A donor in a parabolic dot and a magnetic field

The confinement has ω_x = 1, ω_y = 1 and ω_z = 1, and B = 3 lies along z. In effective atomic units and without spin, H = ½(p + A)² + ½x² + ½y² + ½z² − 1/r, with A = (−1.5y, 1.5x, 0). Enclose E, the lowest level with L_z = m = −1 and odd parity under z → −z, in the 3D continuum.

Bounds, including intermediate ones, are rounded outwards (lower ones down, upper ones up). Gaps and percentages come from the printed numbers.

In this sector H = H₀ − 1/r with H₀ = ½p² + 1.625ρ² + ½z² − 1.5, where ρ² = x² + y². Its transverse frequency is 1.803. Its spectrum in the sector starts at E₀ = 2·1.803 + 1.5·1 − 1.5 ≈ 3.606.

Dropping the harmonic terms leaves the Coulomb level n = 3, so E ≥ −1/18 − 1.5. By the diamagnetic inequality in the half-space z > 0, 0.11(p + A)² − 1/r ≥ −0.125/0.22. The rest of H is at least 3.0865, so E ≥ 2.5183. The tangent 1.625ρ² ≥ 1.8005 − 0.49875/ρ² turns |m| = 1 into 0.05 and n into 2.05, so dropping the well in z, E ≥ 0.1815. Giving 0.07p² to the attraction puts its level n = 3 at −(1/18)/0.14. Then H₀ − 0.07p² starts at 5.10555·√0.86 − 1.5 ≥ 3.2346. Together, E ≥ 2.8377. From above, the trial function r² e^(−λr) with nℓ = 3d has ⟨H⟩ = 0.5λ² − (1/3)λ − 1.5 + 16/λ², and λ = 2.5 gives E ≤ 3.3517.

To prove E ≥ ε, show that H − ε has no negative eigenvalue. For a share t of the kinetic energy, write H − ε = [t(p² + λ²)/2 − 1/r] + W. The bracket is diagonal in the Sturmians, which are Coulomb functions with the common exponent λ and ⟨1/r⟩ = 1. Its entries are tλn − 1, with n = radial nodes + ℓ + 1, so only the first few are negative. If W ≥ 0, then W ≥ WP(PWP)⁻¹PW for any projector P (Aronszajn), and with P on a few Sturmians that leaves a finite matrix. For one function φ, with w = ⟨s, Wφ⟩ on each Sturmian s, the determinant changes sign, so that one negative eigenvalue is lifted, if ⟨φ, Wφ⟩ + Σw²/(tλn − 1) < 0. Sturmians left out of a table have w = 0.

Take t = 0.1031, λ = 3 and ε = 2.871. Then H₀ − 0.05155p² starts at 5.1056·√0.8969 − 1.5 ≥ 3.3352. That is at least ε + tλ²/2 = 3.33495, so W ≥ 0. For the single Sturmian φ with nℓ = 3d,
  Wφ = [8.0721/r − 8.871 + 1.625ρ² + ½z²]φ.
The table has each operator's element between s and φ at λ = 1. By scaling, w is their sum with the weights −8.871/3 = −2.957, 1.625/3³ ≈ 0.060185 and 0.5/3³ ≈ 0.018519, plus 8.0721 for s = φ.
s (nℓ) | overlap | ρ² | z² | w | tλn − 1 | w²/(tλn − 1)
3d | 3 | 24 | 18 | 0.9789 | −0.0721 | −13.29
4d | −√6/2 | −12√6 | −9√6 | 1.444 | 0.2372 | 8.791
5d | 0 | 24√21/7 | 18√21/7 | 1.164 | 0.5465 | 2.479
5g | 0 | −30√14/7 | 30√14/7 | −0.6681 | 0.5465 | 0.8168
6d | 0 | −6√14/7 | −9√14/14 | −0.2376 | 0.8558 | 0.06597
6g | 0 | 6√35/7 | −6√35/7 | 0.2113 | 0.8558 | 0.05217
The last column and ⟨φ, Wφ⟩ = 0.9789 add up to −0.11 < 0. That lifts the bracket's only negative entry, so E ≥ 2.871.

Now P takes all Sturmians with n ≤ N. The upper bound is Rayleigh–Ritz's in the same shells, with its own λ, and both are checked in interval arithmetic.
N | functions | λ | t | lower | upper | gap/binding | seconds, given λ
3 | 1 | 2.8 | 0.1117 | 2.874 | 3.36 | 0.67 | 0.02
4 | 2 | 3.5 | 0.0834 | 2.875 | 3.13 | 0.35 | 0.02
5 | 4 | 3 | 0.1015 | 2.8827 | 2.944 | 0.085 | 0.03
7 | 9 | 3 | 0.1013 | 2.88420 | 2.8919 | 0.011 | 0.04
9 | 16 | 4 | 0.068 | 2.88490 | 2.88568 | 0.0011 | 0.03
12 | 30 | 4 | 0.06799 | 2.885013 | 2.8850427 | 4.1e-5 | 0.05
16 | 56 | 6 | 0.03501 | 2.88503264 | 2.885033605 | 1.3e-6 | 0.05
22 | 110 | 6 | 0.035 | 2.88503357414 | 2.88503357430 | 2.2e-10 | 0.04
With E₀ ≈ 3.605551275464, the binding energy obeys 0.72051770116 ≤ E₀ − E ≤ 0.72051770133, and relative gaps use its lower end. The earlier lower bounds fall short of the best upper one by 616% (free atom), 51% (diamagnetic inequality), 375% (tangent), 6.6% (shared kinetic energy) and 1.9% (one-function projection).

Keeping only the lowest angular momenta, at N = 12 and the same λ, with t searched afresh:
max ℓ | its weight in ψ at N = 22 (uncertified) | lower | upper
2 | 0.9459 | 2.882 | 3.04
4 | 0.0521 | 2.8849 | 2.896
6 | 0.0019 | 2.885013 | 2.88555
8 | 6.2e-5 | 2.885013 | 2.885062

The best Ritz function's moments (uncertified), with the first trial's in brackets, are ⟨1/r⟩ ≈ 0.740 (0.833), ⟨ρ²⟩ ≈ 1.06 (1.28) and ⟨z²⟩ ≈ 1.32 (0.960).

Varying B:
B | E₀ | binding at least | at most
1.05 | 3.234 | 0.63877 | 0.63881
2.1 | 3.35 | 0.68232 | 0.68237
3 | 3.606 | 0.72051 | 0.72052
4.2 | 4.052 | 0.76507 | 0.76508

The sector's lowest level of H + gρ² is concave in g, and its slope is the mean ⟨ρ²⟩. So the chords between lower bounds at ±g and E ≤ 2.88503357430 enclose that mean.
g | lower at g | lower at −g | mean ≥ | ≤
0.5 | 3.37908965860 | 2.31173164344 | 0.98 | 1.15
0.05 | 2.93742597958 | 2.83187101499 | 1.047 | 1.064
0.005 | 2.89030690589 | 2.87975254298 | 1.0546 | 1.0563
The magnetic moment is −dE/dB = 0.5 − 0.75⟨ρ²⟩, so it lies between −0.2923 and −0.2909.